Temple and Lehmann bounds for the Debye-screened Cornell potential for charmonium in the s wave

In the continuum in three dimensions, H = −0.625∇² + V(r), in GeV and GeV⁻¹, for two quarks of mass 1.6, with V(r) = −0.5e^(−0.1r)/r + 2(1 − e^(−0.1r)). Bound the lowest level E with ℓ = 0, using N-term polynomials in r times r e^(−0.7r) or in r² times r e^(−0.175r²) as reduced radial functions. Errors are relative to the binding energy below V(∞) = 2.

Bounds are rounded outwards (lower ones down, upper ones up), and Temple's parameter ρ is rounded down. Errors and the gap come from the printed numbers.

Temple's bound, E ≥ ⟨H⟩ − σ²/(ρ − ⟨H⟩) with σ² = ⟨H²⟩ − ⟨H⟩², follows from (H − E)(H − ρ) ≥ 0. It needs a ρ above ⟨H⟩ and no higher than the rest of this sector's spectrum. Interval arithmetic shows V ≥ 0.9692 − 1.725/r. That Coulomb potential, a constant plus 0.625[−b/r] with b = 2.76, adds 0.625[−b²/(2n + 2)²] to that constant for n nodes. It therefore has its second level at 0.9692 + 0.625[−(2.76/4)²] ≈ 0.6716, so take ρ = 0.67. For reference, node counting gives 0.36103393 < E < 0.36103394. The tables give the N-term Ritz upper bound, that state's variance and Temple bound, and Lehmann's lower bound. Brackets give errors from the middle of the node count's interval.

For u = r e^(−0.7r), Hu/u = 0.875/r + 1.69375 − 0.5e^(−0.1r)/r − 2e^(−0.1r). ⟨1/r⟩ = 0.7, ⟨e^(−0.1r)/r⟩ = 686/1125 ≈ 0.609778 and ⟨e^(−0.1r)⟩ = 2744/3375 ≈ 0.813037, so ⟨H⟩ ≈ 0.375287. The square is 0.765625/r² + 2.9640625/r + 2.8687890625 − 0.875e^(−0.1r)/r² − 5.19375e^(−0.1r)/r − 6.775e^(−0.1r) + 0.25e^(−0.2r)/r² + 2e^(−0.2r)/r + 4e^(−0.2r), so ⟨H²⟩ ≈ 0.750313 + 2.074844 + 2.868789 − 0.800333 − 3.167033 − 5.508326 + 0.214375 + 1.071875 + 2.679688 ≈ 0.18419 and σ² ≈ 0.04335. Temple subtracts 0.04335/0.2947 ≈ 0.1471.
With u normalized and ru added, the matrices of 1, H and H² are S ≈ [[1, 2.14286], [2.14286, 6.12245]], H ≈ [[0.375287, 0.845798], [0.845798, 3.38447]] and G ≈ [[0.18419, 0.24331], [0.24331, 2.69491]]. From the unrounded entries, Ritz's equation is λ² − 1.34410λ + 0.362451 ≈ 0. Lehmann's bound, the best Temple bound in the span, is the root below ρ of det(G − ρH − λ(H − ρS)), here λ² − 3.36358λ + 0.976459 ≈ 0.
N | Ritz | its σ² | its Temple bound | Lehmann
1 | 0.376 (0.91%) | 0.0433 | 0.22 (8.6%) | 0.22 (8.6%)
2 | 0.374 (0.79%) | 0.0632 | 0.16 (12%) | 0.320 (2.5%)
3 | 0.36403 (0.18%) | 0.00981 | 0.331 (1.8%) | 0.3544 (0.40%)
4 | 0.36120 (0.010%) | 0.000391 | 0.3599 (0.069%) | 0.36026 (0.047%)
6 | 0.361071 (0.0023%) | 0.0004545 | 0.3595 (0.094%) | 0.36075 (0.017%)
8 | 0.36103433 (0.000024%) | 1.52×10⁻⁶ | 0.3610294 (0.00028%) | 0.3610308 (0.00019%)
At N = 8 (60 ms), the Ritz state's innermost 1% of probability carries 48% of σ², and its outermost 1% carries 31%. The node count's ρ = 0.871 would take Lehmann's bound to 0.3610326 (0.000081%).

For u = r e^(−0.175r²), Hu/u = 2.65625 − 0.0765625r² − 0.5e^(−0.1r)/r − 2e^(−0.1r). ⟨r²⟩ = 30/7 ≈ 4.285714, ⟨e^(−0.1r)/r⟩ ≈ 0.5764234 and ⟨e^(−0.1r)⟩ ≈ 0.8290014, so ⟨H⟩ ≈ 0.381911. The square is 7.0556640625 − 0.40673828125r² + 0.00586181640625r⁴ − 2.65625e^(−0.1r)/r − 10.625e^(−0.1r) + 0.0765625r e^(−0.1r) + 0.30625r²e^(−0.1r) + 0.25e^(−0.2r)/r² + 2e^(−0.2r)/r + 4e^(−0.2r), so ⟨H²⟩ ≈ 7.0556641 − 1.7431641 + 0.1794434 − 1.5311246 − 8.8081395 + 0.1170254 + 1.0211926 + 0.1460511 + 1.0012851 + 2.7661482 ≈ 0.204382 and σ² ≈ 0.05853. Temple subtracts 0.05853/0.2881 ≈ 0.2032.
Adding r²u gives S ≈ [[1, 4.28571], [4.28571, 30.6122]], H ≈ [[0.381911, 1.60692], [1.60692, 19.1852]] and G ≈ [[0.204382, 0.716221], [0.716221, 16.4422]]. From the unrounded entries, Ritz's equation is λ² − 1.39673λ + 0.387496 ≈ 0. Lehmann's is λ² − 1.54195λ + 0.258515 ≈ 0.
N | Ritz | its σ² | its Temple bound | Lehmann
1 | 0.382 (1.3%) | 0.0585 | 0.17 (12%) | 0.17 (12%)
2 | 0.382 (1.3%) | 0.0576 | 0.18 (11%) | 0.19 (10%)
3 | 0.3677 (0.41%) | 0.0448 | 0.21 (9.2%) | 0.24 (7.4%)
4 | 0.3669 (0.36%) | 0.0441 | 0.22 (8.6%) | 0.24 (7.4%)
6 | 0.3641 (0.19%) | 0.0387 | 0.23 (8.0%) | 0.263 (6.0%)
8 | 0.3631 (0.13%) | 0.0352 | 0.24 (7.4%) | 0.271 (5.5%)
At N = 8 (1.3 s), the Ritz state's innermost 1% of probability carries 82% of σ², and its outermost 1% carries 1%.

With ρ = 0.67, the tables give at best 0.3610308 ≤ E ≤ 0.36103433, a gap of 0.00022%.